Temple's bound by hand for the lowest S level of charges −2, −3, +12 with masses 3, 1, ∞

Particles 1, 2 and 3 have charges −2, −3, +12 and masses 3, 1, ∞, and move in continuous space. With ħ = 1,
H = p₁²/6 + p₂²/2 − 24/r₁ − 36/r₂ + 6/r₁₂,
where r₁ and r₂ are measured from particle 3.
The S sector has L = 0 and even parity. Its continuum starts at E∞ = −864, the 1s energy of the pair (1, 3). Enclose its lowest level E₁ with a single exponential, relative to the binding energy B = E∞ − E₁.

Bounds are rounded outwards (lower ones down, upper ones up). Gaps and the final percentages come from the printed numbers.

The next level. Removing the positive term 6/r₁₂ lowers the first levels to −1512 (1s1s) and −1026 (1s2s), so, rounding down, E₂ ≥ −1026. With no level in between, (H − E₁)(H + 1026) ≥ 0, which is Temple's E₁ ≥ ⟨H⟩ − σ²/(−1026 − ⟨H⟩) for a state with ⟨H⟩ < −1026 and variance σ².

An uncorrelated function. Take φ = exp(−71.5r₁ − 34r₂), with θᵢ the angle at particle i:
Hφ/φ = −34321/24 − 1/(6r₁) − 2/r₂ + 6/r₁₂.
Here ⟨1/r₁⟩ = 71.5, ⟨1/r₂⟩ = 34 and ⟨1/r₁₂⟩ ≈ 28.0755, so ⟨H⟩ ≈ −1430.042 − 11.917 − 68.000 + 168.453 = −1341.506, which rounds up to −1341.50. Also ⟨1/r₁₂²⟩ ≈ 1379.45, ⟨1/r₁²⟩ = 10224.5, ⟨1/(r₁r₁₂)⟩ ≈ 2178.51, ⟨1/r₂²⟩ = 2312 and ⟨1/(r₂r₁₂)⟩ ≈ 1314.41. The covariances of 1/r₁, 1/r₂ and 1/r₁₂ are
[5110, 0, 171; 0, 1160, 360; 171, 360, 591].
Weighted by the coefficients in Hφ/φ, the diagonal gives 142 + 4640 + 21276 and the cross terms −8982, so σ² ≈ 17100. Subtracting 17100/315.5 gives −1395.7 ≤ E₁ ≤ −1341.50.

A correlated function. Take φ = exp(−72r₁ − 35.5r₂ + 3.2r₁₂):
Hφ/φ ≈ −1500.952 − 0.5/r₂ + 26/(15r₁₂) + 76.8 cos θ₁ + 113.6 cos θ₂.
Here ⟨1/r₂⟩ ≈ 32.8225, ⟨1/r₁₂⟩ ≈ 26.5034, ⟨cos θ₁⟩ ≈ 0.412547 and ⟨cos θ₂⟩ ≈ 0.836715, so ⟨H⟩ ≈ −1500.952 − 16.411 + 45.939 + 31.684 + 95.051 = −1344.689, which rounds up to −1344.68. The covariances of 1/r₂, 1/r₁₂, cos θ₁ and cos θ₂ are
[1105, 337.7, 4.691, −4.355; 337.7, 515.8, −1.296, −2.628; 4.691, −1.296, 0.2774, −0.03651; −4.355, −2.628, −0.03651, 0.08125].
Weighted by the coefficients in Hφ/φ, the diagonal gives 276 + 1550 + 1636 + 1049 and the cross terms −2468, so σ² ≈ 2043. Subtracting 2043/318.68 gives −1351.10 ≤ E₁ ≤ −1344.68.

For scale, a separate calculation with 91 Hylleraas terms gives −1345.5172 ≤ E₁ ≤ −1345.5156, whose upper end gives B ≈ 482. These are several choices of exp(−αr₁ − βr₂ + γr₁₂), some tuned on a coarse grid:
choice | α, β, γ | E₁ ≤ | σ² | E₁ ≥ | gap/B
hydrogenic | 72, 36, 0 | −1336.00 | 23070 | −1410.5 | 0.15
tuned for ⟨H⟩ at γ = 0 | 70.5, 32, 0 | −1343.20 | 20160 | −1406.8 | 0.13
tuned for Temple at γ = 0 | 71.5, 34, 0 | −1341.50 | 17100 | −1395.7 | 0.11
tuned for ⟨H⟩ | 71, 34, 2.2 | −1344.99 | 4866 | −1360.25 | 0.032
tuned for Temple | 72, 35.5, 3.2 | −1344.68 | 2043 | −1351.10 | 0.013
exact cusps | 72, 36, 4.5 | −1343.78 | 4042.5 | −1356.51 | 0.026

One more term, ψ = (1 + t f) exp(−72r₁ − 35.5r₂ + 3.2r₁₂), with t chosen for the lower bound:
f | t | E₁ ≤ | σ² | E₁ ≥ | gap/B
r₁₂² | −7.7 | −1344.11 | 1864.3 | −1349.98 | 0.012
r₁r₂ cos θ₃ | 27 | −1345.10 | 1152 | −1348.72 | 0.0075
(r₁ − r₂)² | 3.8 | −1344.818 | 1893 | −1350.76 | 0.012
r₂² | 7.1 | −1344.83 | 1942 | −1350.93 | 0.013
The table leaves out f = r₁₂, r₁r₂, r₁, r₂ and (r₁₂ − r₂), each of which removes under 3% of the lower bound's error. For f = r₁r₂ cos θ₃, in Lehmann's form, E₁ ≥ −1026 + ‖(H + 1026)ψ‖²/⟨ψ|H + 1026|ψ⟩ ≈ −1026 − (103606 − 54.2773t + 0.825450t²)/(318.689 + 0.00419143t − 5.93404e-4t²), which at t = 27 is at least −1348.72.

Measured from −1345.5156, that function's upper bound is 0.086% of B higher and its lower bound 0.66% lower, against 35% without repulsion.